Seven protons and eight neutrons in the 0g9/2 shell with J = 0 and J = 9 pairing: bounds on the lowest I = 17/2, T = 1/2 level

Seven protons and eight neutrons occupy one j = 9/2 orbit, a finite basis of 20 states, as in the simplest model of ⁹⁵Ag on a ⁸⁰Zr core. In MeV,
H = −n₀ − 0.5 n₉,
where n_J counts the pairs of angular momentum J = 0, …, 9 (isospin 1 for even J, 0 for odd). Bound E, the lowest of the 18 levels with total spin I = 17/2 and isospin T = 1/2.

After allowing for any numerical error, bounds are rounded outwards (lower ones down, upper ones up), and the certificate's collected terms down. Gaps and percentages come from the printed numbers.

⟨H⟩ depends only on the mean n_J ≥ 0, so minimizing it under any conditions that every state obeys bounds E from below. There are 15·14/2 = 105 pairs, so E ≥ 105·(−1) = −105. Written as a sum over pairs, T² fixes Y = n₀ + n₂ + n₄ + n₆ + n₈ at T(T + 1)/2 + 3·15·13/8 = 147/2. Likewise I² fixes X = 2 n₁ + 6 n₂ + 12 n₃ + 20 n₄ + 30 n₅ + 42 n₆ + 56 n₇ + 72 n₈ + 90 n₉ at I(I + 1) + 15·13·j(j + 1) = 323/4 + 19305/4 = 4907. These sum rules give −60.48, at n₀ = 805/18, n₈ = 259/9 and n₉ = 63/2.

The square of the rank-k multipole operator (k = 2, …, 9) can't be negative. Recoupled into pairs, it is G_k = 15 + 2 Σ R_k(J) n_J ≥ 0, with R_k(J) = −10(−1)^J{9/2 9/2 J; 9/2 9/2 k} (a 6j symbol). The isovector one (k ≥ 1) is G′_k = 45 + 2 (Σ_(J even) − 3 Σ_(J odd)) R_k(J) n_J ≥ 0. The five holes form pairs too. In a channel of w = 2J + 1 (singlet) or 3(2J + 1) (triplet) states, reordering the operators counts h_J = n_J + w(1 − 2·15/20) ≥ 0 of them, so n₀ ≥ 3/2, n₁ ≥ 3/2, n₂ ≥ 15/2, n₃ ≥ 7/2, n₄ ≥ 27/2, n₅ ≥ 11/2, n₆ ≥ 39/2, n₇ ≥ 15/2, n₈ ≥ 51/2 and n₉ ≥ 19/2. The SO(5) quasi-spin Casimir gives n₀ = [(15 − v)(11 − v)/4 + t(t + 1) − 3/4]/10 at seniority v and reduced isospin t. State counting allows (v, t) = (3, 3/2), (3, 1/2) and (5, 1/2), with n₀ = 27/10, 12/5 and 3/2, so n₀ ≤ 27/10.

Of these 28 inequalities the minimum violates 17. Each step imposes the violated one that raises the bound most. Only the closest runners-up are named, and bounds come from the unrounded minima.
1. Imposing n₀ ≤ 27/10 gives E ≥ −18.45, at n₀ = 27/10, n₄ ≈ 40.98, n₆ = 328/11 and n₉ = 63/2. In its place, G₅ (which was −85) would give −28.48, G₉ (which was −74) would give −29.05 and G′₃ (which was −128) would give −31.27.
2. G′₁ = 45 − (198 n₀ − 570 n₁ + 174 n₂ − 450 n₃ + 118 n₄ − 234 n₅ + 30 n₆ + 78 n₇ − 90 n₈ + 486 n₉)/99 is −173 there. Imposing G′₁ ≥ 0 gives E ≥ −12.38, at n₀ = 27/10, n₁ ≈ 12.16, n₂ ≈ 29.63, n₈ ≈ 41.17 and n₉ ≈ 19.34. In its place, n₇ ≥ 15/2 would give −14.70, n₅ ≥ 11/2 would give −15.70 and n₃ ≥ 7/2 would give −16.70.
3. Imposing n₇ ≥ 15/2 gives E ≥ −10.07, at n₀ = 27/10, n₁ ≈ 9.26, n₂ ≈ 29.63, n₇ = 15/2, n₈ ≈ 41.17 and n₉ ≈ 14.74. In its place, G′₂ (which was −53) would give −11.23.
4. Imposing n₅ ≥ 11/2 gives E ≥ −9.20, at n₀ = 27/10, n₁ ≈ 5.51, n₂ ≈ 29.63, n₅ = 11/2, n₇ = 15/2, n₈ ≈ 41.17 and n₉ ≈ 12.99. In its place, n₃ ≥ 7/2 would give −9.88.
5. Imposing n₃ ≥ 7/2 gives E ≥ −9.00, at n₀ = 27/10, n₁ ≈ 2.41, n₂ ≈ 29.63, n₃ = 7/2, n₅ = 11/2, n₇ = 15/2, n₈ ≈ 41.17 and n₉ ≈ 12.59. In its place, n₄ ≥ 27/2 would give no gain.
6. Imposing n₄ ≥ 27/2 gains nothing, but moves the minimum to n₀ = 27/10, n₁ ≈ 2.41, n₂ ≈ 18.99, n₃ = 7/2, n₄ = 27/2, n₅ = 11/2, n₇ = 15/2, n₈ ≈ 38.31 and n₉ ≈ 12.59.
7. Imposing n₆ ≥ 39/2 gains nothing, but moves the minimum to n₀ = 27/10, n₁ ≈ 2.41, n₂ ≈ 10.13, n₃ = 7/2, n₄ = 27/2, n₅ = 11/2, n₆ = 39/2, n₇ = 15/2, n₈ ≈ 27.67 and n₉ ≈ 12.59.
8. G₃ = 15 − (6006 n₀ + 4550 n₁ + 2093 n₂ − 555 n₃ − 2429 n₄ − 2709 n₅ − 1120 n₆ + 1568 n₇ + 2940 n₈ − 1764 n₉)/3003 is −0.92 there. Imposing G₃ ≥ 0 gains nothing, but moves the minimum to n₀ = 27/10, n₁ ≈ 2.41, n₂ ≈ 9.67, n₃ = 7/2, n₄ ≈ 14.09, n₅ = 11/2, n₆ = 39/2, n₇ = 15/2, n₈ ≈ 27.54 and n₉ ≈ 12.59.
Now all 28 hold, and n₄ ≥ 27/2 is no longer tight. For a certificate, subtract the conditions with rounded multipliers, collect terms, and give all 105 pairs the lowest coefficient:
H ≥ H − (27/10 − n₀) − 0.03516 G′₁ − 0.3068 h₇ − 0.1591 h₅ − 0.05682 h₃ − 0.2699 (Y − 147/2) + 0.00142 (X − 4907)
≥ 11.96243 − 0.19958 n₀ − 0.19960 n₁ − 0.19959 n₂ − 0.19960 n₃ − 0.19960 n₄ − 0.19961 n₅ − 0.19961 n₆ − 0.19958 n₇ − 0.19963 n₈ − 0.19960 n₉
≥ 11.96243 − 105·0.19963 ≥ −9.00.
Leaving out one group at a time, the linear program falls to −10.19 without seniority, to −9.49 without the hole pairs and to −9.45 without the G′_k, and can spare the even-rank G_k or the odd-rank G_k.

Trial states in this sector bound E from above. One of greatest G₂, with n_J ≈ 1.96, 1.90, 9.02, 3.99, 14.84, 5.88, 20.52, 7.77, 27.16, 11.95, gives E ≤ −7.93. The best I = 17/2, T = 1/2 vector in 136 determinants (0.1 s), with n_J ≈ 2.50, 1.86, 8.13, 3.90, 14.84, 6.06, 20.73, 8.19, 27.30, 11.49, gives E ≤ −8.24. The best vector's excess of 0.76 MeV over −9.00 comes from the certificate's terms (multiplier times value in the unrounded state), led by 0.03516·6.47 for G′₁ (30%), 0.3068·0.691 for h₇ (28%), 1·0.200 for (27/10 − n₀) (26%), 0.1591·0.562 for h₅ (12%) and 0.05682·0.399 for h₃ (3%). The other 1% is rounding and smaller terms.

For O of the form a†a†a† (T1) or a†a†a (T2), the three-body terms of O†O + OO† ≥ 0 cancel, which leaves 49 matrix conditions on the n_J, of size ≤ 10. Another minimum of the linear program violates nine, above all T2 at rank 5/2 and isospin 1/2. With all 49, a minimum (uncertified) has n_J ≈ 2.70, 2.13, 9.22, 3.98, 14.33, 5.56, 19.50, 7.51, 27.74, 12.32.
conditions | E ≥ | gap | time
sum rules | −60.48 | 4465% | <1 ms
linear program | −9.00 | 65% | 4 ms
+ T1 | −9.00 | 65% | 40 ms
+ T2 | −8.87 | 54% | 0.1 s
Gaps to the upper bound are shares of the 1.17 MeV of binding below −7.07, the mean energy of all T = 1/2 states. So −8.87 ≤ E ≤ −8.24 MeV, with the lower bound from the T2 row, whose own certificate isn't printed.

For 15 nucleons and I = 17/2, each isospin has its own value of Y, and so its own two lower bounds and upper bound:
T | levels | linear program | + T1, T2 | E ≤
1/2 | 18 | −9.00 | −8.87 | −8.24
3/2 | 11 | −8.30 | −8.19 | −7.71
5/2 | 2 | −6.65 | −6.65 | −6.64
This proves that T = 1/2 lies lowest, by at least 0.05 MeV.